Quantum Max Cut on a 4-regular graph with 8 vertices and 16 edges, with weights

On 8 qubits, hᵢⱼ = (1 − SWAPᵢⱼ)/2 projects on a singlet. Bound the top eigenvalue λ of Σ w hᵢⱼ over the 16 edges:
w = 3 on 3–6, 4–7
w = 2 on 1–2, 1–3, 1–4, 1–5, 3–4, 6–7
w = 1 on 2–3, 2–7, 2–8, 4–5, 5–6, 5–8, 6–8, 7–8

Bounds are rounded outwards (lower ones down, upper ones up). Percentages come from the printed bounds, and the share of λ that the matching achieves is rounded down.

Any state's score bounds λ from below. A maximum cut, {1,3,7,8} | {2,4,5,6}, misses 1–3, 4–5, 5–6, 7–8, and scores 21/2 as a product state. Singlets on the matching 1–5, 2–8, 3–6, 4–7 leave 1/4 on the other edges, and score 9 + 17/4 = 13.25.

From above, a star of d edges has Σh ≤ (d+1)/2, so the positive parts of 2⟨h⟩ − 1 form a fractional matching. Its dual, yᵢ + yⱼ ≥ w with y = 2 on {4,6} and 1 on {1,2,3,5,7} (0 elsewhere), gives λ ≤ (26 + 9)/2 = 17.5.

Squares of Hermitian operators are nonnegative, and expand by h² = h and {hᵢⱼ, hᵢₖ} = (hᵢⱼ + hᵢₖ − hⱼₖ)/2. Images are under (2 5)(3 4)(6 7).
  (8 − 4(h₁₂ + h₁₅) − 3(h₁₃ + h₁₄))² = 64 − 28(h₁₂ + h₁₅) − 22.5(h₁₃ + h₁₄) − 6(h₂₃ + h₂₄ + h₃₅ + h₄₅) − 8h₂₅ − 4.5h₃₄, weight 12
  (9 − 5(h₁₂ + h₂₈) − 2(h₂₃ + h₂₇))² = 81 − 42.5(h₁₂ + h₂₈) − 20(h₂₃ + h₂₇) − 5(h₁₃ + h₁₇ + h₃₈ + h₇₈) − 12.5h₁₈ − 2h₃₇, weight 3, 2 images
  (3 − (h₁₃ + h₂₃ + h₃₄) − 2h₃₆)² = 9 − 3(h₁₃ + h₂₃ + h₃₄) − 5h₃₆ − 0.5(h₁₂ + h₁₄ + h₂₄) − (h₁₆ + h₂₆ + h₄₆), weight 15, 2 images
  (7 − 2h₁₃ − h₂₃ − 3h₃₄ − 5h₃₆)² = 49 − 15h₁₃ − 8h₂₃ − 21h₃₄ − 30h₃₆ − h₁₂ − 3h₁₄ − 5h₁₆ − 1.5h₂₄ − 2.5h₂₆ − 7.5h₄₆, weight 8, 2 images
  (9 − 2(h₂₇ + h₇₈) − 6h₄₇ − 3h₆₇)² = 81 − 21(h₂₇ + h₇₈) − 51h₄₇ − 30h₆₇ − 6(h₂₄ + h₄₈) − 3(h₂₆ + h₆₈) − 2h₂₈ − 9h₄₆, weight 8, 2 images
  (5 − 3(h₂₈ + h₅₈) − (h₆₈ + h₇₈))² = 25 − 13.5(h₂₈ + h₅₈) − 5.5(h₆₈ + h₇₈) − 4.5h₂₅ − 1.5(h₂₆ + h₂₇ + h₅₆ + h₅₇) − 0.5h₆₇, weight 7
The weighted sum is ≥ 0, with constant 12×64 + 2×3×81 + 2×15×9 + 2×8×49 + 2×8×81 + 7×25 = 3779. Dropping non-edges, each coefficient of −h should reach 241w:
  1–2, 1–5: 12×28 + 3×42.5 + 15×0.5 + 8×1 = 479, short by 3 each
  1–3, 1–4: 12×22.5 + 3×5 + 15×3 + 15×0.5 + 8×15 + 8×3 = 481.5, short by 0.5 each
  2–3, 4–5: 12×6 + 3×20 + 15×3 + 8×8 = 241
  2–7, 5–6: 3×20 + 8×21 + 7×1.5 = 238.5, short by 2.5 each
  2–8, 5–8: 3×42.5 + 8×2 + 7×13.5 = 238, short by 3 each
  3–4: 12×4.5 + 2×15×3 + 2×8×21 = 480, short by 2
  3–6, 4–7: 15×5 + 8×30 + 8×51 = 723
  6–7: 2×8×30 + 7×0.5 = 483.5
  6–8, 7–8: 3×5 + 8×3 + 8×21 + 7×5.5 = 245.5
Since h ≤ 1, λ ≤ (3779 + 20)/241 < 15.7635.

Diagonalization certifies 14.90673 ≤ λ ≤ 14.90674. Measured from the lower end, the stars are 17% off and these squares 5.7%. At level k of a hierarchy, a semidefinite program finds the best sum of squares of degree-k polynomials in Paulis or swaps:
  Pauli level 1 (16 moments): λ ≤ 19.5543, 31% off
  swap level 1 (127 moments): λ ≤ 14.9551, 0.32% off
  Pauli level 2 (127 moments): λ ≤ 14.9148, 0.054% off
  swap level 1 plus products of two edges (352 moments, 0.6 s): λ ≤ 14.90674, <0.001% off

Uncertified ⟨h⟩ at swap level 1 (in brackets, the top eigenstate), for one edge of each symmetry class: 0.71 (0.72) on 1–2, 0.34 (0.32) on 1–3, 0.30 (0.30) on 2–3, 0.36 (0.35) on 2–7, 0.72 (0.73) on 2–8, 0.56 (0.56) on 3–4, 0.86 (0.87) on 3–6, 0.57 (0.57) on 6–7, 0.27 (0.26) on 6–8. The relaxation puts 4.003 on the 10 pairs within {1,3,4,6,7}, where a total spin ≥ 1/2 allows (5 − 1)(5 + 3)/8 = 4. That constraint alone gains almost nothing.

Total spin 4 scores 0. For each lower total spin S, the top eigenvalue, and its bound from swap level 1 with ⟨hS²⟩ = S(S+1)⟨h⟩ imposed:
  S = 3, irrep [7,1], dimension 8 − 1 = 7: x/2 ≈ 6.398, where x³ − 24x² + 174x − 392 = 0; bound 6.399
  S = 2, irrep [6,2], dimension 28 − 8 = 20: 10.689; bound 11.025
  S = 1, irrep [5,3], dimension 56 − 28 = 28: 13.787; bound 13.911
  S = 0, irrep [4,4], dimension 70 − 56 = 14: 14.907; bound 14.936
Only S = 0 has a bound reaching λ.

By the printed squares alone, the matching achieves 13.25/15.7635 ≥ 84.0% of λ.